A two-dimensional donor in a magnetic field and a parabolic dot, with a flux line: moment bounds

In effective atomic units H = ½(p + A)² + 2r² − 1/r in the continuum plane, with A_φ = 1.5r + 0.5/r and no spin. Enclose E, the lowest level that goes as e^(imφ) with m = −3 and vanishes at the origin.

Bounds are rounded outwards (lower ones down, upper ones up). Gaps and percentages come from the printed numbers.

The radial potential is 3.125/r² − 1/r − 3.75 + 3.125r². Without the charge, the lowest radial function is g = r^(5/2) exp(−1.25r²), at 5. Write E = 5 − b. Then b > 0, and dropping the r² term gives b ≤ 317/36.

The true radial function ψ is positive, so μⱼ = ∫rʲgψ dr are moments of a positive measure. Testing the equation against rʲg gives (b + 2.5j)μⱼ₊₁ = μⱼ + ½j(j + 5)μⱼ₋₁. From μ₀ = 1,
  μ₁ = 1/b
  μ₂ = (μ₁ + 3μ₀)/(b + 2.5) = (2 + 6b)/[b(5 + 2b)]
  μ₃ = (μ₂ + 7μ₁)/(b + 5) = (37 + 20b)/[b(5 + 2b)(5 + b)]
  μ₄ = (μ₃ + 12μ₂)/(b + 7.5) = (314 + 808b + 144b²)/[b(5 + 2b)(5 + b)(15 + 2b)]
  μ₅ = (μ₄ + 18μ₃)/(b + 10) = (10304 + 7540b + 864b²)/[b(5 + 2b)(5 + b)(15 + 2b)(10 + b)]
  μ₆ = (μ₅ + 25μ₄)/(b + 12.5) = (177608 + 434780b + 114128b² + 7200b³)/[b(5 + 2b)(5 + b)(15 + 2b)(10 + b)(25 + 2b)]

So every Hankel determinant of the moments is positive. Each is cleared of positive factors here, and solved within the interval left so far.
  μ₀μ₂ − μ₁²: −5 + 6b² > 0, so b ≥ 0.91287.
  μ₁μ₃ − μ₂²: 165 + 50b − 164b² − 36b³ > 0, so b ≤ 1.0379.
  3×3, from μ₀ to μ₄: 13250 − 18625b − 53100b² + 7200b³ + 40320b⁴ + 14024b⁵ + 1296b⁶ > 0, so b ≥ 0.96458.
  3×3, from μ₁ to μ₅: 23747750 + 31930875b − 6716000b² − 28386900b³ − 19301040b⁴ − 5633392b⁵ − 733088b⁶ − 34560b⁷ > 0, so b ≤ 0.96957.
  4×4, from μ₀ to μ₆: 322385562500 + 877468562500b + 98080140625b² − 1593765325000b³ − 1378213155000b⁴ + 221178842000b⁵ + 828411110000b⁶ + 488943243200b⁷ + 146364343200b⁸ + 25395505920b⁹ + 2575162752b¹⁰ + 141328896b¹¹ + 3234816b¹² > 0, so b ≥ 0.96708.

To illustrate, take b a little off the final result. At b = 0.96, μ₁ to μ₄ are 1.04167, 1.16811, 1.41943 and 1.82468, and the matrix from μ₀ has pivots 1.00, 0.0830 and −0.034. At b = 0.98, μ₁ to μ₅ are 1.020408, 1.155290, 1.387650, 1.798482 and 2.438632, and the matrix from μ₁ has pivots 1.02, 0.0796 and −0.098. So both are excluded.

Exact root isolation continues this, with abs(b) taken at the last upper bound:
last moment | degree in b | b ≥ | b ≤ | gap/abs(b) | seconds
μ₂ | 2 | 0.9 | 8.9 | 8.3 | 0.005
μ₃ | 3 | 0.91 | 1.04 | 0.13 | 0.002
μ₄ | 6 | 0.964 | 1.038 | 0.077 | 0.002
μ₅ | 7 | 0.9645 | 0.9696 | 0.0053 | 0.003
μ₆ | 12 | 0.9670 | 0.9696 | 0.0027 | 0.007
μ₇ | 14 | 0.96708 | 0.96734 | 2.7e-4 | 0.008
μ₈ | 20 | 0.96722 | 0.96734 | 1.2e-4 | 0.02
μ₉ | 22 | 0.967221 | 0.967235 | 1.4e-5 | 0.02
μ₁₀ | 30 | 0.9672287 | 0.9672347 | 6.2e-6 | 0.04
μ₁₁ | 33 | 0.96722878 | 0.96722959 | 8.4e-7 | 0.05
So 4.03277041 ≤ E ≤ 4.03277122. First-order theory gives b ≈ √2.5·Γ(3)/Γ(7/2) ≈ 0.9515, which understates the binding by 1.6%.